From D towards DQG, one inequality at a time: MgCl, (5e, 5o)

The bond length is set to 2.23 Å. H is the Coulomb Hamiltonian of 5 electrons in the 5 natural orbitals of a ²A₁ CASSCF/cc-pVDZ solution, with 12 inner orbitals (8 a₁, 2 b₁, 2 b₂) kept full. This finite model is defined by its integrals in double precision, and its lower bounds say nothing about the continuum.

Orbitals (C2v labels; main atomic weights; outer means beyond the valence shells):
1 (b₁), 2 (b₂): Cl 3pπ
3 (a₁): σ on Mg; Mg 3s 78%, Mg 3p 17%
4 (b₁), 5 (b₂): outer Cl pπ

The determinant Φ with occupations |22100⟩ and unpaired spins up lies at −659.1821 hartree. E is H's lowest doublet eigenvalue, in millihartree (mEh) from there, and −E will be called the correlation energy. Starting from the D lower bound, how much does each short violated inequality of type Q or G buy?

Energy bounds are rounded outwards (lower ones down, upper ones up). The gaps and percentages that follow come from the printed numbers.

⟨H⟩ is linear in the one- and two-electron density matrices (the moments), so its minimum under conditions that every state obeys is a lower bound, here certified in interval arithmetic. The minimizing moments are called the optimum. With annihilators a, occupations n = a†a and their total N, ⟨B†B⟩ ≥ 0 for any linear combination B of monomials aa (D), a†a† (Q) or a†a (G). With S_z = S = 1/2, the sum rules are ⟨X(N↑ − 3)⟩ = ⟨X(N↓ − 2)⟩ = ⟨XS₊⟩ = 0 for X = 1 or a†a.

Full CI (19 ²A₁ functions) gives a state Ψ with the leading weights |22100⟩ 0.990, |11111⟩ 0.0045, |02120⟩ 0.0027, |20102⟩ 0.0027 and occupations 1.990, 1.990, 1.000, 0.010, 0.010. Ψ proves E ≤ −16.5377 and is numerically exact, so a lower bound's gap to that is its own slack. D gives E ≥ −453.6, a gap of 2643% of the correlation energy, and DQG gives E ≥ −16.6509 (0.68%, in 0.05 s). Each step below finds a few monomials that expose a violation in the last optimum, imposes the condition on all their combinations (a small block of its matrix), and minimizes again. Progress is given as a share of the way from D to DQG. Moments are uncertified, and those of the D optimum include the occupations 1.142, 1.143, 2.500, 0.107, 0.108.

Step 1. The optimum violates Q on orbital 3 [σ on Mg]. For B = a†₃↑a†₃↓, B†B = (1−n₃↑)(1−n₃↓) = 1 − n₃↑ − n₃↓ + n₃↑n₃↓ has the rounded mean 0.000 in Ψ, but −1.500 in that optimum. Then E ≥ −268.6, up by 185.0, and 42% of the way.

Step 2. The optimum violates G on orbitals 1, 2 [Cl 3pπ]. For B = a†₂↑a₁↑, B†B = n₁↑(1−n₂↑) = n₁↑ − n₁↑n₂↑ has the mean 0.004 in Ψ, but −0.903 in that optimum. Then E ≥ −247.8, up by 20.8, and 47% of the way.

Step 3. The optimum violates G on orbitals 1, 2 [Cl 3pπ]. For B = a†₁↑a₂↓, B†B = (1−n₁↑)n₂↓ = n₂↓ − n₁↑n₂↓ has the mean 0.004 in Ψ, but −1.128 in that optimum. Then E ≥ −243.7, up by 4.1, and 48% of the way.

Step 4. The optimum violates G on orbitals 1, 2 [Cl 3pπ]. Take B₁ = a†₁↓a₂↓ and B₂ = a†₂↑a₁↑.
rounded mean of | Ψ | after step 3
B₁†B₁ = (1−n₁↓)n₂↓ = n₂↓ − n₁↓n₂↓ | 0.004 | 0.119
B₂†B₂ = n₁↑(1−n₂↑) = n₁↑ − n₁↑n₂↑ | 0.004 | 0.000
B₁†B₂ = a†₂↓a₁↓a†₂↑a₁↑ = a†₂↑a†₂↓a₁↓a₁↑ | 0.001 | −1.223
In the last column B₂ has a mean square of about zero, which by Cauchy–Schwarz leaves no room for such a cross term. For B = B₁ + B₂, ⟨B†B⟩ = 0.119 + 0.000 − 2×1.223 = −2.327, against 0.010 in Ψ. Then E ≥ −196.3, up by 47.4, and 59% of the way.

Step 5. The optimum violates G on orbital 1 [Cl 3pπ]. For B = a†₁↑a₁↓, B†B = (1−n₁↑)n₁↓ = n₁↓ − n₁↑n₁↓ has the mean 0.002 in Ψ, but −0.481 in that optimum. Then E ≥ −185.1, up by 11.2, and 61% of the way.

Step 6. The optimum violates G on orbitals 2 [Cl 3pπ] and 3 [σ on Mg]. For B = a†₃↑a₂↓, B†B = n₂↓(1−n₃↑) = n₂↓ − n₂↓n₃↑ has the rounded mean 0.000 in Ψ, but −0.376 in that optimum. Then E ≥ −180.6, up by 4.5, and 62% of the way.

Step 7. The optimum violates G on orbitals 2 [Cl 3pπ], 3 [σ on Mg] and 5 [outer Cl pπ]. Take B₁ = a†₃↑a₅↓ and B₂ = a†₃↑a₂↓.
rounded mean of | Ψ | after step 6
B₁†B₁ = (1−n₃↑)n₅↓ = n₅↓ − n₃↑n₅↓ | 0.000 | 0.019
B₂†B₂ = n₂↓(1−n₃↑) = n₂↓ − n₂↓n₃↑ | 0.000 | 0.000
B₁†B₂ = (1 − n₃↑)a†₅↓a₂↓ | 0.000 | 0.271
In the last column B₂ has a mean square of about zero, which by Cauchy–Schwarz leaves no room for such a cross term. For B = B₁ − B₂, ⟨B†B⟩ = 0.019 + 0.000 − 2×0.271 = −0.523, against 0.000 in Ψ. Then E ≥ −165.9, up by 14.7, and 66% of the way.

Step 8. The optimum violates G on orbital 2 [Cl 3pπ]. For B = a†₂↑a₂↓, B†B = (1−n₂↑)n₂↓ = n₂↓ − n₂↑n₂↓ has the mean 0.002 in Ψ, but −0.241 in that optimum. Then E ≥ −160.6, up by 5.3, and 67% of the way.

Step 9. The optimum violates G on orbitals 1, 2 [Cl 3pπ] and 4 [outer Cl pπ]. Take B₁ = a†₂↑a₄↑ and B₂ = a†₂↑a₁↑.
rounded mean of | Ψ | after step 8
B₁†B₁ = (1−n₂↑)n₄↑ = n₄↑ − n₂↑n₄↑ | 0.001 | 0.007
B₂†B₂ = n₁↑(1−n₂↑) = n₁↑ − n₁↑n₂↑ | 0.004 | 0.000
B₁†B₂ = (1 − n₂↑)a†₄↑a₁↑ | 0.000 | −0.279
In the last column B₂ has a mean square of about zero, which by Cauchy–Schwarz leaves no room for such a cross term. For B = B₁ + B₂, ⟨B†B⟩ = 0.007 + 0.000 − 2×0.279 = −0.551, against 0.005 in Ψ. Then E ≥ −145.2, up by 15.4, and 71% of the way.

Step 10. The optimum violates G on orbitals 1 [Cl 3pπ] and 3 [σ on Mg]. For B = a†₁↑a₃↓, B†B = (1−n₁↑)n₃↓ = n₃↓ − n₁↑n₃↓ has the rounded mean 0.000 in Ψ, but −0.261 in that optimum. Then E ≥ −134.6, up by 10.6, and 73% of the way.

Some later steps, taken in the same way:
step | type | the block's lowest eigenvalue | E ≥ | of the way | gap over −E
15 | Q | −0.066 | −86.7 | 84% | 424%
20 | G | −0.084 | −76.8 | 86% | 364%
30 | Q | −0.028 | −58.6 | 90% | 254%
40 | G | −0.012 | −38.3 | 95% | 132%

At step 10, withdrawing the block of step 1, 2, 3, 4, 5, 6, 7, 8, 9 or 10 would cost 319.0, under 0.1, 80.9, 38.9, 8.9, under 0.1, 27.8, 12.7, 17.1 or 10.6 mEh. After step 40, the whole matrices still have an eigenvalue of −0.018 in Q and −0.059 in G.